The best order of 6 unequal ions on a ring

6 classical particles move on a circle of radius 1: 3 of kind A (charge q = 2) and 3 of kind B (charge q = 9). A pair at chord distance r adds qq′/r. Find the order in the ground state, and enclose its energy E₀.

Bounds, including the cost of other orders, are rounded outwards (lower ones down, upper ones up), and the closest rival's energy down and its slack up. Percentages come from the printed bounds.

Clusters first. Each pair is best off diametrically opposite, which gives AA 3 × 2, AB 9 × 9, BB 3 × 40.5. So E₀ ≥ 208.5. The sum of a triple's three such pair energies has the minimum (certified as below) AAA 6.928 (×1), AAB 22.265 (×9), ABB 64.564 (×9), BBB 140.296 (×1). Each pair lies in 4 triples, and dividing the total by 4 gives E₀ ≥ 232.17. The 15 clusters of 4, divided by 6, give 251.27. The 6 clusters of 5, divided by 4, give 267.99.

In a fixed cyclic order a pair's angle θ stays between 0 and 2π, and with r = 2 sin(θ/2) its energy has a second derivative of at least (1/8)qq′. Under shifts δ with Σqδ = 0, the pairs' Taylor terms ½ × (1/8)qq′(δ − δ′)² add up to (33/16)Σqδ², as Σq = 33. So trial angles with net torques G (per radian) bound their whole order by E ≥ E_trial − Σ (4/33)G²/q. Take ABABAB at 0, 60, 120, 180, 240, 300 degrees. For each later particle, a row gives the distance, the pair energy and the torque on that particle, each calculated from the angles.
A₁ | 1, 18, 15.58846 | 1.73205, 2.3094, 0.66667 | 2, 9, 0 | 1.73205, 2.3094, −0.66667 | 1, 18, −15.58846
B₂ | 1, 18, 15.58846 | 1.73205, 46.7654, 13.5 | 2, 9, 0 | 1.73205, 46.7654, −13.5
A₃ | 1, 18, 15.58846 | 1.73205, 2.3094, 0.66667 | 2, 9, 0
B₄ | 1, 18, 15.58846 | 1.73205, 46.7654, 13.5
A₅ | 1, 18, 15.58846
The torques on each particle cancel, so there is no slack.
The rows' pair energies sum to 49.6188 + 120.5308 + 29.3094 + 64.7654 + 18. The minimum for ABABAB is therefore in [282.2243, 282.2244].

trial for ABABAB | lower | upper | gap/E₀
equal spacing | 282.2243 | 282.2244 | only rounding
Measured from the final upper bound, the cluster bounds leave 26%, 18%, 11% and 5.0%.

The closest rival, AABABB, taken at 0, 33, 91, 151, 211, 302, has the torques −0.31337, 0.56176, −0.31554, −0.23396, −0.02795, 0.32906, so it can't go below its energy less its slack, 283.018 − 0.032 = 282.986. Certifying all 3 orders (up to rotation and reflection) at their equilibria, in interval arithmetic, took under 0.01 s.
rank | order | spacings, each to the nearest degree | E, at least
1 | ABABAB | 60, 60, 60, 60, 60, 60 | 282.2243
2 | AABABB | 33, 58, 60, 60, 91, 58 | 283.015
3 | AAABBB | 32, 32, 57, 91, 91, 57 | 284.16
The first equilibrium's energy is at most 282.2244. So 282.2243 ≤ E₀ ≤ 282.2244, and the ground state is ABABAB. Any inequivalent order costs at least 0.79 more, about 0.28% of E₀.